30 spin-polarized electrons on Haldane's sphere at 2l = 51 with V₁ and V₃ repulsion

N = 30 spin-polarized electrons share the 52 orbitals of one Landau level on a sphere, a finite shell with l = 51/2. That is the value 2l = (5/3) N + 1 of Jain's ν = 3/5 state. With n_m the number of pairs of angular momentum 2l − m (m odd), and Haldane's pseudopotentials V_m as coefficients,
H = n₁ + 0.5 n₃.
Bound the ground-state energy E.

Bounds are rounded outwards (lower ones down, upper ones up), and the certificate's constant down. Gaps come from the printed numbers, and the shares of the excess are rounded to sum to 100%.

The 26 numbers n_m ≥ 0 sum to 435. Spread evenly over the pair states they give 49.04, the mean energy of all 2.7×10¹⁴ states. The occupations 0011111111000000000111111111111110000000001111111100 of the L_z orbitals give E ≤ 41.15. An unrestricted determinant (1 s) gives E ≤ 40.94. Gaps to the best upper bound are given as shares of the 8.10 gained below that mean.

Minimizing ⟨H⟩ over mean n_m, under conditions that every state obeys, bounds E from below. The rank-k density multipole has the square G_k = 30 + 2 Σ R_k(m) n_m ≥ 0, where the 6j symbol in R_k(m) = 52(−1)^m{51/2 51/2 51−m; 51/2 51/2 k} makes it a polynomial in x = (51 − m)(52 − m)/1351.5 − 1: R₁ = x, R₂ = (2703 x² + 2 x − 901)/1800. The 22 holes form h_m = n_m − (2/13) w_m ≥ 0 pairs in a channel of w_m states, so n₁ ≥ 202/13, n₃ ≥ 194/13, n₅ ≥ 186/13 and so on.
The G_k with k ≤ 3 leave the bound at the trivial 0.
With G₁, …, G₄ alone, the minimum 6.90 has n₁ ≈ 6.90, n₅ ≈ 163.07, n₂₁ ≈ 172.42, n₂₃ ≈ 45.72 and n₅₁ ≈ 46.89, where R₄ ≈ 0.147, −0.413, 0.055, −0.109, 1.000 and G₁ = G₂ = G₃ = G₄ = 0. Dually, with rounded multipliers, every V_m ≥ 0.0734 + 0.3452 R₁ + 0.5273 R₂ + 0.5267 R₃ + 0.2711 R₄, and Σ R_k n_m ≥ −15, so E ≥ 435·0.0734 − 15·1.6703 ≥ 6.87.
With G₁, …, G₅ alone, the minimum 21.62 has n₁ ≈ 21.62, n₅ ≈ 124.68, n₁₅ ≈ 5.43, n₁₇ ≈ 173.33, n₃₅ ≈ 102.44 and n₃₇ ≈ 7.50, where R₅ ≈ −0.099, −0.166, −0.021, −0.206, 0.404, 0.307 and G₁ = G₂ = G₃ = G₄ = G₅ = 0. Dually, again with rounded multipliers, every V_m ≥ 0.1131 + 0.3549 R₁ + 0.4888 R₂ + 0.4866 R₃ + 0.3464 R₄ + 0.1641 R₅, so E ≥ 435·0.1131 − 15·1.8408 ≥ 21.58.
With G₁, …, G₆ alone, the minimum 24.57 has n₁ ≈ 24.58, n₅ ≈ 114.08, n₁₅ ≈ 136.12, n₁₇ ≈ 18.88, n₂₉ ≈ 49.74, n₃₁ ≈ 69.91 and n₅₁ ≈ 21.69, where R₆ ≈ −0.288, 0.157, −0.314, −0.231, 0.112, −0.085, 1.000 and G₁ = G₂ = G₃ = G₄ = G₅ = G₆ = 0.
With G₁, …, G₈ alone, the minimum 24.60 has n₁ ≈ 24.61, n₅ ≈ 113.96, n₁₅ ≈ 138.89, n₁₇ ≈ 15.07, n₂₉ ≈ 62.66, n₃₁ ≈ 56.05, n₄₇ ≈ 12.56 and n₄₉ ≈ 11.20, where R₇ ≈ −0.406, 0.326, 0.017, 0.223, −0.312, −0.191, −0.622, −0.878 and G₁ = G₂ = G₃ = G₄ = G₅ = G₆ = G₇ = 0.
Each row gives the bound, and the multipole that its minimum violates most, both from unrounded n_m.
conditions | E ≥ | gap | worst multipole | time
G_k, k ≤ 3 | 0.00 | 505% | G₄ = −273 | 2 ms
G_k, k ≤ 4 | 6.90 | 420% | G₅ = −264 | 3 ms
G_k, k ≤ 5 | 21.62 | 239% | G₂₁ = −129 | 4 ms
G_k, k ≤ 6 | 24.57 | 202% | G₂₃ = −111 | 5 ms
G_k, k ≤ 8 | 24.60 | 202% | G₁₀ = −108 | 6 ms
G_k, k ≤ 10 | 25.34 | 193% | G₁₁ = −170 | 10 ms
G_k, k ≤ 12 | 28.85 | 149% | G₁₃ = −92 | 20 ms
G_k, k ≤ 16 | 30.22 | 132% | G₂₀ = −44 | 40 ms
G_k, k ≤ 20 | 30.62 | 127% | G₂₁ = −74 | 90 ms
G_k, k ≤ 28 | 32.00 | 110% | G₂₉ = −17 | 0.3 s
G_k, k ≤ 51 | 32.06 | 110% | all ≥ 0 | 0.6 s
all G_k, holes | 32.36 | 106% | all ≥ 0 | 1 s

A rounded certificate for the full linear program subtracts
0.1988 G₁ + 0.2423 G₂ + 0.2204 G₃ + 0.1334 G₄ + 0.0622 G₅ + 0.0224 G₉ + 0.0165 G₁₀ + 0.015 G₁₁ + 0.0093 G₁₈ + 0.0246 G₁₉ + 0.0471 G₂₀ + 0.0534 G₂₁ + 0.048 G₂₂ + 0.0316 G₂₃ + 0.0122 G₂₄ + 0.0018 G₄₀ + 0.0922 h₃ + 0.0004 h₁₃ + 0.0039 h₂₅ + 0.0014 h₃₁ + 0.0126 h₄₃ + 0.0389 h₄₅ + 0.0705 h₄₇ + 0.0901 h₄₉ + 0.0864 h₅₁
from H, leaving the constant −32.45776 and pair energies ≥ 0.14886. So E ≥ 435·0.14886 − 32.45776 ≥ 32.29. The best trial state's excess of 8.65 over that sits, by unrounded values, in h₃ (15%), G₃ (11%), G₄ (10%), G₂₁ (8%), G₂ (7%) and G₂₀ (7%), with the other 42% in smaller terms. The unrounded certificate, which isn't printed, proves the stronger 32.36.

For cubic O, O†O + OO† has no three-body part, so it constrains the n_m too. Its positivity for O = a†a†a† (T1: 72 blocks up to 9×9, 0.4 s) gives 35.07 (gap 72%). Adding O = a†a†a (T2: 76 blocks up to 26×26, 1 s) gives 37.13 (gap 47%). In all, 37.13 ≤ E ≤ 40.94, with the lower bound from the run with T2, whose own certificate isn't printed.

The mean n_m for m ≤ 19 at each optimum, and the structure factor from all the unrounded n_m (uncertified):
m | x | spread evenly | linear program | + T1, T2 | best trial
1 | 0.89 | 33.13 | 24.90 | 25.09 | 26.54
3 | 0.74 | 31.82 | 14.92 | 24.09 | 28.79
5 | 0.60 | 30.51 | 64.47 | 47.04 | 33.89
7 | 0.47 | 29.20 | 26.66 | 30.17 | 33.40
9 | 0.34 | 27.88 | 25.56 | 25.32 | 30.14
11 | 0.21 | 26.57 | 17.71 | 23.14 | 26.16
13 | 0.10 | 25.26 | 11.85 | 21.42 | 22.70
15 | −0.01 | 23.95 | 30.15 | 22.70 | 21.06
17 | −0.12 | 22.64 | 21.51 | 27.05 | 21.34
19 | −0.22 | 21.32 | 36.91 | 25.54 | 22.05
G_k/30 for k = 1, …, 12, linear program: 0, 0, 0, 0, 0, 0.54, 3.05, 0.35, 0, 0, 0, 0.13.
+ T1, T2: 0.01, 0.03, 0.06, 0.13, 0.25, 0.68, 1.68, 0.60, 0.36, 0.27, 0.29, 0.38.
Best trial: 0.03, 0.09, 0.15, 0.22, 0.28, 1.21, 0.61, 0.44, 0.51, 0.55, 0.52, 0.53.

Adding ⟨H⟩ ≤ 40.94 and extremizing each quantity proves that every ground state has 18.15 ≤ ⟨n₁⟩ ≤ 31.60, 18.37 ≤ ⟨n₃⟩ ≤ 45.58, 2.80 ≤ ⟨G₆⟩ ≤ 64.65 and G₁ ≤ 19.9. As L(L + 1) = 675.75 G₁, its angular momentum is L ≤ 115, out of a possible 330.